A ±J spin glass on the triangular lattice, repeating every 9 sites

The infinite triangular lattice consists of the integer points (x, y), with metric R² = x² + xy + y². Spins σ = ±1 have H = −Σ J σσ′, with bonds on the pairs at R² = 1. The couplings have periods (3,0) and (0,3). Counting x from 0 along each row, the rows y = 0 to 2 of a cell are abc, def, ghi. Two letters name a bond, which may cross into the next cell. Unless listed, J = 1.

Sample 1: J = −1 on bc, be, de, eg, fi, hi.
Sample 2: J = −1 on ac, ah, cf, eh.
Sample 3: J = −1 on af, bd, di, ef, eg, fi.
Sample 4: J = −1 on ab, be, df, eg.

Bound each sample's ground-state energy per cell, E₀, over all configurations of the infinite lattice.

Per cell, E = −S + 2W, where S is the sum of the strengths |J|, and W is that sum over the broken (positive) terms. A loop with a negative product of J is frustrated: it must break a bond. If such loops are weighted so that those through each term add to at most its strength, their total weight is at most W. Those tried here repeat no letter, and loops must close in the infinite lattice.

Sample 1 has S = 27. Its shortest candidates have 3 terms (bci, bhi, dfi, egh), and the best weights give W ≥ 3. Breaking bi, df, eg in every cell would pay for these, but gives adif no break. Allowing up to 4 terms (14 candidates) gives 4.
The certificate puts weight 1 on bci; 1/2 on adif, ageh, dehg, dfig, dfhi, efhg. So E₀ ≥ −27 + 2·4 = −19.
Setting σ = −1 only on c, e, f, i, and reversing all spins with each step of (3,0), breaks bi, eh, fh, fi, so W = 4 and E₀ = −19. The shortest loops proved 75% of W. A ground state can break terms with spare strength only at zero density, and here these are ab, ac, ad, af, ag, ah, bd, be, bh, ce, cf, cg, de, ef, gi, hi.

Sample 2 has S = 27. Its shortest candidates have 3 terms (abh, acg, agh, cef, efh, egh), and the best weights give W ≥ 4.
The certificate puts weight 1 on abh, acg, cef, egh. So E₀ ≥ −27 + 2·4 = −19.
Setting σ = +1 on the whole cell breaks ac, ah, cf, eh, so W = 4 and E₀ = −19. Strength is spare on ad, af, bc, bd, be, bi, ci, de, df, dg, di, fh, fi, gi, hi.

Sample 3 has S = 27. Its shortest candidates have 3 terms (abd, acf, adf, bde, cef, deg, dgi, efh, egh, fhi), and the best weights give W ≥ 6.
The certificate puts weight 1 on adf, bde, cef, dgi, egh, fhi. So E₀ ≥ −27 + 2·6 = −15.
Setting σ = +1 on the whole cell breaks af, bd, di, ef, eg, fi, so W = 6 and E₀ = −15. Strength is spare on ab, ac, ag, ah, bc, bh, bi, cg, ci.

Sample 4 has S = 27. Its shortest candidates have 3 terms (abd, abh, adf, bce, bde, deg, dfi, egh), and the best weights give W ≥ 4.
The certificate puts weight 1 on abh, bce, dfi, egh. So E₀ ≥ −27 + 2·4 = −19.
Setting σ = +1 on the whole cell breaks ab, be, df, eg, so W = 4 and E₀ = −19. Strength is spare on ac, ad, af, ag, bd, bi, cf, cg, ci, de, dg, ef, fh, gi, hi.

All this took 0.1 s.